Slowest relaxation of a stirred mixture of 4 species

N particles react by
2A ⇌ A + B, k = 1 forward, 1 back
2A ⇌ 2B, k = 2 forward, 2 back
A + B ⇌ 2B, k = 2 forward, 2 back
A + C ⇌ B + C, k = 1 forward, 1 back
A + D ⇌ B + D, k = 1 forward, 1 back
A + D ⇌ 2C, k = 2 forward, 4 back
B + D ⇌ 2C, k = 1 forward, 2 back
at rates k·nn′/N, or k·n(n − 1)/N for like reactants. Bound the master equation's least nonzero decay rate Δ, over all compositions, as N → ∞.

All bounds are rounded outwards (lower ones down, upper ones up). The percentage width comes from the printed bounds.

Write dp/dt = −Hp/N. Detailed balance holds at A:B:C:D = 1:1:1:2, so H is similar to a sum of positive terms hᵢⱼ, one for each pair of particles. It conserves n(C) + 2n(D). Two particles: H = [[6,−1,−4], [−2,3,−4], [−4,−2,8]] on AA,AB,BB; H = [[1,−1], [−1,1]] on AC,BC; H = [[3,−1,−8], [−1,2,−4], [−2,−1,12]] on AD,BD,CC; and H = 0 on any other pair. So a pair term has norm at most 13.721.

Upper bounds. The fractions obey a′ = −5a² − ab − ac − 3ad + 6b² + bc + bd + 4c², b′ = 5a² + ab + ac + ad − 6b² − bc − 2bd + 2c², c′ = 4ad + 2bd − 12c², d′ = −2ad − bd + 6c². Near an equilibrium, linear observables are eigenfunctions up to an error of order 1/√N, so each nonzero eigenvalue x of the linearized dynamics is at least Δ. Among the species present, its matrix is minus the Jacobian. For absent species it is instead minus the rate matrix of one such particle in that background, which counts as lost when a reaction leaves two of them. A search for equilibria with low x gave these examples. By composition A:B:C:D,
0:0:0:1 has [[3,−1,0,0], [−1,2,0,0], [0,0,0,0], [0,0,0,0]], x²(x² − 5x + 5) = 0, so Δ ≤ (5 − √5)/2 ≤ 1.38197.
1:1:0:0 has [[11,−11,0,0], [−11,11,0,0], [0,0,0,0], [0,0,0,3]]/2, x²(2x − 3)(x − 11) = 0, so Δ ≤ 3/2.
1:1:6:72 has [[233,−89,−48,2], [−89,161,−24,1], [−288,−144,144,−6], [144,72,−72,3]]/80, x²(640x² − 4328x + 6987) = 0, so Δ ≤ 2.664.
1:1:1:2 has [[18,−14,−8,2], [−14,16,−4,1], [−8,−4,24,−6], [4,2,−12,3]]/5, x²(5x² − 61x + 184) = 0, so Δ ≤ (61 − √41)/10 ≤ 5.460.
1:1:2:8 has [[37,−21,−16,2], [−21,29,−8,1], [−32,−16,48,−6], [16,8,−24,3]]/12, x²(24x² − 234x + 553) = 0, so Δ ≤ (117 − √417)/24 ≤ 4.025.

Lower bounds. H² sums products of pair terms that coincide (≥ 0), share one particle (T) or are disjoint (R ≥ 0). If T + tR ≥ κH for n particles and some fixed t, averaging over the n-subsets of N particles gives T + tR(n − 3)/(N − 3) ≥ κH(N − 2)/(n − 2). For large N the left side is at most H², so Δ ≥ κ/(n − 2). For n = 3, κ is the least generalized eigenvalue away from the zero mode. On the classes of connected states on which H acts:
AAA,AAB,ABB,BBB: H = [[18,−2,−4,0], [−6,12,−6,−12], [−12,−6,14,−12], [0,−4,−4,24]], T = [[222,−34,−64,72], [−102,148,−46,−204], [−192,−46,202,−276], [72,−68,−92,408]], 7κ³ − 286κ² + 3743κ − 15872 = 0, κ = 10.47
AAC,ABC,BBC: H = [[8,−2,−4], [−4,5,−6], [−4,−3,10]], T = [[30,−11,−8], [−22,28,−34], [−8,−17,42]], 16κ² − 143κ + 299 = 0, κ = 3.336
AAD,ABD,ACC,BBD,BCC: H = [[12,−2,−8,−4,0], [−4,8,−4,−6,−8], [−4,−1,14,0,−2], [−4,−3,0,12,−4], [0,−2,−2,−2,14]], T = [[94,−22,−84,−32,48], [−44,56,8,−58,−28], [−42,2,68,26,−44], [−32,−29,52,80,−32], [24,−7,−44,−16,56]], 558κ⁴ − 12123κ³ + 85440κ² − 211367κ + 145420 = 0, κ = 1.115
ACD,BCD,CCC: H = [[4,−2,−24], [−2,3,−12], [−2,−1,36]], T = [[40,9,−588], [9,14,−276], [−49,−23,864]], 8κ² − 212κ + 479 = 0, κ = (53 − √1851)/4
ADD,BDD,CCD: H = [[6,−2,−8], [−2,4,−4], [−4,−2,12]], T = [[20,−10,−20], [−10,10,0], [−10,0,20]], κ² − 5κ + 5 = 0, κ = (5 − √5)/2
So Δ ≥ 1.11.
For n = 4, t = 1, κ is the least generalized eigenvalue away from the zero mode. On the worst classes of connected states on which H acts:
AAAD,AABD,AACC,ABBD,ABCC,BBBD,BBCC: H = [[27,−3,−8,−4,0,0,0], [−9,20,−4,−8,−8,−12,0], [−6,−1,22,0,−3,0,−4], [−12,−8,0,21,−4,−15,−8], [0,−4,−6,−2,19,0,−8], [0,−4,0,−5,0,30,−4], [0,0,−4,−2,−4,−3,24]], T + R = [[612,−102,−264,−116,64,96,64], [−306,422,0,−184,−152,−324,192], [−198,0,344,46,−94,24,−108], [−348,−184,184,482,−16,−546,−152], [96,−76,−188,−8,260,102,−260], [96,−108,32,−182,68,744,−128], [48,48,−108,−38,−130,−96,392]], κ = 2.749
AACD,ABCD,ACCC,BBCD,BCCC: H = [[14,−3,−24,−4,0], [−6,10,−12,−8,−24], [−4,−1,39,0,−3], [−4,−4,0,14,−12], [0,−2,−3,−2,39]], T + R = [[216,−32,−888,−36,192], [−64,152,−228,−86,−696], [−148,−19,1140,30,−204], [−36,−43,180,158,−396], [32,−58,−204,−66,1104]], κ = 7.390
AADD,ABDD,ACCD,BBDD,BCCD,CCCC: H = [[18,−3,−8,−4,0,0], [−6,13,−4,−8,−8,0], [−8,−2,17,0,−3,−48], [−4,−4,0,16,−4,0], [0,−4,−3,−4,16,−24], [0,0,−2,0,−1,72]], T + R = [[264,−66,−152,−60,64,384], [−132,170,0,−152,−72,384], [−152,0,272,60,−34,−3504], [−60,−76,60,196,−48,96], [64,−36,−34,−48,160,−1680], [16,8,−146,4,−70,4320]], κ = 3.672
ACDD,BCDD,CCCD: H = [[7,−3,−24], [−3,5,−12], [−4,−2,36]], T + R = [[100,8,−648], [8,38,−276], [−108,−46,924]], 13κ² − 407κ + 1868 = 0, κ = 5.587
ADDD,BDDD,CCDD: H = [[9,−3,−8], [−3,6,−4], [−6,−3,12]], T + R = [[60,−30,−40], [−30,30,0], [−30,0,40]], κ² − 10κ + 20 = 0, κ = 5 − √5
So Δ ≥ 1.37.

Lower bounds on Δ as n grows. Knabe's version uses only the n-particle gap ε and the pair term's norm, and the other columns are κ/(n − 2):
n | largest matrix | gap ε of H ≥ | Knabe (ε − 13.721)/(n − 2) | t = 0 | t = 1 | t = 100 | seconds
3 | 5 | 5.305 | none | 1.11 | 1.11 | 1.11 | 0.05
4 | 7 | 8.572 | none | 1.296 | 1.3746 | 1.3785 | 0.08
5 | 9 | 11.79 | none | 1.365 | 1.38196 | 1.38196 | 0.09
7 | 15 | 16.41 | 0.5378 | 1.38196 | 1.38196 | 1.38196 | 0.1
10 | 26 | 21.62 | 0.987 | 1.38196 | 1.38196 | 1.38196 | 0.2
15 | 51 | 29.12 | 1.18 | 1.38196 | 1.38196 | 1.38196 | 0.4
25 | 126 | 43.28 | 1.28 | 1.38196 | 1.38196 | 1.38196 | 2

So 1.38196 ≤ Δ ≤ 1.38197, a width of under 0.001% of the upper bound. A worst state (uncertified) at n = 25, t = 100 has mean composition 1:2:2:95%, against 0:0:0:100% for the best equilibrium above.